Ising model on the honeycomb bilayer, with J₁, J₁′ and J₃

The infinite honeycomb bilayer consists of the integer points (x, y, z) with z = 0 or 1 and x − y not divisible by 3, with metric R² = x² + xy + y² + z². Each site has a spin σ = ±1, and H = Σ J σᵢσⱼ, counting each pair once, with couplings labelled by symmetry class.

class | R² | example | pairs per site
1 | 1 | (1,0,0) to (0,1,0), Δz = 0 | 3/2
1′ | 1 | (1,0,0) to (1,0,1), Δz = ±1 | 1/2
3 | 3 | (2,0,0) to (0,1,0) | 3

Bound the ground-state energy per site, E₀, for (J₁, J₁′, J₃) = (−5, −4, 2), (5, −1, 2), (1, 1, 1) and (−4, 1, 2).

With spatial averages C = ⟨σᵢσⱼ⟩, the energy per site is E = (3/2)J₁C₁ + (1/2)J₁′C₁′ + 3J₃C₃. An inequality that holds in every state of a small cluster can be averaged over all the cluster's symmetry images. That makes it a linear constraint on these moments in any configuration, periodic or not. Below, a, b, c, … are the values on a cluster's sites, in order, and brackets give the classes of their pairs. Each step adds a constraint that the last optimum violates, and minimizes E again. The steps were picked from a wider search, with the final certificate known.

For (−5, −4, 2), E = −(15/2)C₁ − 2C₁′ + 6C₃. Term by term, E ≥ −31/2 at the moments (C₁, C₁′, C₃) = (1, 1, −1).
On the triangle a (1,0,0), b (2,0,0), c (0,1,0) [ab, ac in class 1; bc in 3], ⟨(b+c−a)²⟩ = 3 − 4C₁ + 2C₃ ≥ 1, as the sum is odd, so L₁ = 1 − 2C₁ + C₃ ≥ 0. It was −2 at the last optimum; now linear programming gives E ≥ −8 at (0, 1, −1).
On the equilateral triangle a (1,−1,0), b (2,0,0), c (0,1,0) [all pairs in class 3], (a+b+c)² ≥ 1 gives L₂ = 1 + 3C₃ ≥ 0. It was −2; now E ≥ −13/2 at (1/3, 1, −1/3).
The certificate is E + 13/2 = (15/4)L₁ + (3/4)L₂ + 2(1 − C₁′), in which no term is negative. From above, a search of periodic cells suggests σ = −1 only where x − y ≡ 1, 2 mod 6 (8-site cell). Per cell 4 of 12, 0 of 4 and 16 of 24 pairs are antiparallel, which matches the optimum, so E₀ = −13/2.
Relative to the ordering energy (a uniformly random configuration’s energy minus this one’s), 13/2, the gap went 138%, 23%, 0, and dropping one constraint reopens it to 77% (L₁) or 23% (L₂). For general couplings the multipliers are −3J₁/4 on L₁, (J₁ + 4J₃)/4 on L₂ and −J₁′/2 on (1 − C₁′). Varying J₃ alone, the proof holds for J₃ ≥ 5/4. Below 5/4 the structure is beaten by σ = +1 everywhere, with moments (1, 1, 1).

For (5, −1, 2), E = (15/2)C₁ − (1/2)C₁′ + 6C₃. With L₁ and L₂, E ≥ −10 at (−1, 1, −1/3).
On the sites of L₁, (a+b+c)² ≥ 1 gives L₃ = 1 + 2C₁ + C₃ ≥ 0. It was −4/3; now E ≥ −5 at (−1/3, 1, −1/3).
The certificate is E + 5 = (3/4)L₂ + (15/4)L₃ + (1/2)(1 − C₁′). Take σ = −1 only where x + y ≡ 0 mod 2 (8-site cell). Per cell 8 of 12, 0 of 4 and 16 of 24 pairs are antiparallel, which matches the optimum, so E₀ = −5.
Relative to the ordering energy, 5, the gap went 100%, 0, and dropping one constraint reopens it to 30% (L₂) or 100% (L₃). As C₁ = −1/3 − (1/6)L₂ + (1/2)L₃, any configuration within ε of E₀ has −1/3 − (2/9)ε ≤ C₁ ≤ −1/3 + (2/15)ε.

For (1, 1, 1), E = (3/2)C₁ + (1/2)C₁′ + 3C₃. With L₁ to L₃, E ≥ −2 at (−1/3, −1, −1/3).
The certificate is E + 2 = (3/4)L₂ + (3/4)L₃ + (1/2)(1 + C₁′). Take σ = −1 only where x + y + z ≡ 0 mod 2 (8-site cell). Per cell 8 of 12, 4 of 4 and 16 of 24 pairs are antiparallel, which matches the optimum, so E₀ = −2.
Relative to the ordering energy, 2, dropping one constraint reopens the gap to 75% (L₂) or 50% (L₃). For general couplings the multipliers are (4J₃ − J₁)/4 on L₂, 3J₁/4 on L₃ and J₁′/2 on (1 + C₁′). Varying J₃ alone, the proof holds for J₃ ≥ 1/4. Below 1/4 the structure is beaten by σ = −1 only where x − y + z ≡ 2 mod 3 (4-site cell), with moments (−1, −1, 1).

For (−4, 1, 2), E = −6C₁ + (1/2)C₁′ + 6C₃. With L₁ to L₃, E ≥ −9/2 at (1/3, −1, −1/3).
The certificate is E + 9/2 = 3L₁ + L₂ + (1/2)(1 + C₁′). Take σ = −1 only where x − y + 2z ≡ 0, 1, 2 mod 6 (8-site cell). Per cell 4 of 12, 4 of 4 and 16 of 24 pairs are antiparallel, which matches the optimum, so E₀ = −9/2.
Relative to the ordering energy, 9/2, dropping one constraint reopens the gap to 89% (L₁) or 44% (L₂). The simpler choice of σ = −1 only where z ≡ 1 mod 2 (4-site cell) has moments (1, −1, 1), so the certificate's nonzero term is L₂ = 4, and it lies 4 above the lower bound.

The searches whose results were kept took 0.5 s.